A spin-1 Coulomb problem with Rashba coupling, in a Zeeman field

In effective atomic units, H = ½p² + 0.2(S_xp_y − S_yp_x) − ½S_z − 1/r, with spin-1 matrices S. Enclose E, the lowest level with J_z = L_z + S_z = 1 and even parity in z, in the 3D continuum.

Bounds are rounded outwards (lower ones down, upper ones up), and each ε up to which W ≥ 0 is proved is rounded down. Gaps and percentages come from the printed numbers.

Without the attraction, H₀ has the lowest band ½p² − √((0.2p_y)² + (0.2p_x)² + 0.5²). At its minimum the spin lies along the field, and the energy is E₀ = −0.5.

Absorbing the coupling into a matrix gauge field costs at most (0.04 + 0.04)/2, so the diamagnetic inequality gives E ≥ −0.5 − 0.04 − 0.5 = −1.04. Giving 0.46p² to the attraction puts its lowest level in this sector, n = 1, at −0.5/0.92. Then the band of H₀ − 0.46p² starts at −0.5. Together, E ≥ −1.0435. From above, the trial function e^(−λr) with nℓ, m, spin = 1s, 0, +1 has ⟨H⟩ = 0.5λ² − λ − 0.5, and λ = 1 gives E ≤ −1.

To prove E ≥ ε, show that H − ε has no negative eigenvalue. For a share t of the kinetic energy, write H − ε = [t(p² + λ²)/2 − 1/r] + W. The bracket is diagonal in the Sturmians, which are Coulomb functions with the common exponent λ and ⟨1/r⟩ = 1. Its entries are tλn − 1, with n = radial nodes + ℓ + 1, so only the first few are negative. If W ≥ 0, then W ≥ WP(PWP)⁻¹PW for any projector P (Aronszajn), and with P on a few Sturmians that leaves a finite matrix. For one function φ, with w = ⟨s, Wφ⟩ on each Sturmian s, the determinant changes sign, so that one negative eigenvalue is lifted, if ⟨φ, Wφ⟩ + Σw²/(tλn − 1) < 0. Sturmians left out of a table have w = 0.

Take t = 0.85, λ = 1.1 and ε = −1.0175. Then the band of H₀ − 0.425p² starts at −0.5. That is at least ε + tλ²/2 = −0.50325, so W ≥ 0. For the single Sturmian φ with nℓ, m, spin = 1s, 0, +1,
  Wφ = [0.165/r + 0.4125 + 0.2(S_xp_y − S_yp_x) − ½S_z]φ.
The table has each operator's element between s and φ at λ = 1. By scaling, w is their sum with the weights 0.4125/1.1 = 0.375, 0.2 and −0.5/1.1 ≈ −0.454545, plus 0.165 for s = φ.
s (nℓ, m, spin) | overlap | S_xp_y − S_yp_x | S_z | w | tλn − 1 | w²/(tλn − 1)
1s, 0, +1 | 1 | 0 | 1 | 0.085455 | −0.065 | −0.11235
2s, 0, +1 | −√2/2 | 0 | −√2/2 | 0.056247 | 0.87 | 0.0036365
2p, 1, 0 | 0 | −√2/2 | 0 | −0.14142 | 0.87 | 0.022988
The last column and ⟨φ, Wφ⟩ = 0.085455 add up to −2.7e-4 < 0. That lifts the bracket's only negative entry, so E ≥ −1.0175.

A mixture φ = Σ c·s does better, at t = 0.84, λ = 1.1 and ε = −1.011. Then the band of H₀ − 0.42p² starts at −0.5. That covers ε + tλ²/2 = −0.5028. With ⟨X⟩ for ⟨s, Xφ⟩ at λ = 1.1,
  w = ⟨s, Wφ⟩ = 0.176·n·c + 0.406⟨1⟩ + 0.2⟨S_xp_y − S_yp_x⟩ − 0.5⟨S_z⟩.
s (nℓ, m, spin) | c | ⟨1⟩ | ⟨S_xp_y − S_yp_x⟩ | ⟨S_z⟩ | w | tλn − 1 | w²/(tλn − 1)
1s, 0, +1 | 15 | 14.279 | −0.70711 | 14.279 | 1.1564 | −0.076 | −17.596
2s, 0, +1 | −1 | −11.4605 | 0 | −11.4605 | 0.72529 | 0.848 | 0.62034
2p, 1, 0 | 1 | 1.8182 | −10.607 | 0 | −1.0312 | 0.848 | 1.2540
3s, 0, +1 | 0 | 1.1134 | 0.40825 | 1.1134 | −0.023010 | 1.772 | 2.99e-4
3p, 1, 0 | 0 | −0.90909 | 1.0000 | 0 | −0.16909 | 1.772 | 0.0161
3d, 2, −1 | 0 | 0 | −1.4142 | 0 | −0.28284 | 1.772 | 0.0451
3d, 0, +1 | 0 | 0 | −0.57735 | 0 | −0.11547 | 1.772 | 0.00752
Here Σ cw = 15.59 and the last column sums to −15.65. Their total is negative, so E ≥ −1.011.

Now P takes all Sturmians with n ≤ N. The upper bound is Rayleigh–Ritz's in the same shells, with its own λ, and both are checked in interval arithmetic.
N | functions | λ | t | lower | upper | gap/binding | seconds, given λ
1 | 1 | 1.1 | 0.85 | −1.0174 | −1.000 | 0.034 | 0.009
2 | 3 | 1.1 | 0.84 | −1.01071 | −1.01032 | 7.6e-4 | 0.009
3 | 7 | 1.1 | 0.84 | −1.0105349 | −1.0105197 | 3.0e-5 | 0.009
5 | 19 | 1.1 | 0.84 | −1.010527710 | −1.010527674 | 7.1e-8 | 0.01
The binding energy obeys 0.510527674 ≤ E₀ − E ≤ 0.510527710, and relative gaps use its lower end. The earlier lower bounds fall short of the best upper one by 5.8% (diamagnetic inequality), 6.5% (shared kinetic energy), 1.4% (one-function projection) and 0.093% (mixture).

Perturbation theory from −1/2 adds −0.5 at first order, and −0.02 (ℓ = 1) at second order. Its total, −1.02000, is below the best lower bound by 1.9% of the binding energy.

At N = 3 and λ = 1.1, a small t leaves more Sturmians with tλn < 1, and a large t makes W ≥ 0 fail sooner:
t | 1/(tλ) | W ≥ 0 is proved up to ε = | lower
0.08 | 11.4 | −0.5484 | none found
0.2 | 4.55 | −0.6210 | none found
0.5 | 1.82 | −0.8025 | −1.010556
0.84 | 1.08 | −1.0082 | −1.0105349
0.92 | 0.988 | −1.0566 | −1.0567

The best Ritz function's moments (uncertified), with the first trial's in brackets, are ⟨1/r⟩ ≈ 1.01 (1.00), ⟨r⟩ ≈ 1.48 (1.50), ⟨S_xp_y − S_yp_x⟩ ≈ −0.107 (0) and ⟨S_z⟩ ≈ 0.990 (1.00). The weights of ℓ = 0, 1 and 2 are 0.9903, 0.0096 and 1.0e-4.

Other levels, bounded the same way:
sector | level | lower | upper | level − E ≥ | ≤
J_z = 0, even in z | 1 | −0.65400 | −0.65399 | 0.35652 | 0.35654
J_z = 2, even in z | 1 | −0.63160 | −0.63159 | 0.37892 | 0.37894
J_z = −1, even in z | 1 | −0.56031 | −0.56030 | 0.45021 | 0.45023

The sector's lowest level of H + gS_z is concave in g, and its slope is the mean ⟨S_z⟩. So the chords between lower bounds at ±g and E ≤ −1.010527674 enclose that mean.
g | lower at g | lower at −g | mean ≥ | ≤
0.1 | −0.911602861 | −1.109645279 | 0.9892 | 0.9912
0.01 | −1.000625567 | −1.020431760 | 0.99021 | 0.99041
0.002 | −1.008547127 | −1.012508369 | 0.990273 | 0.990348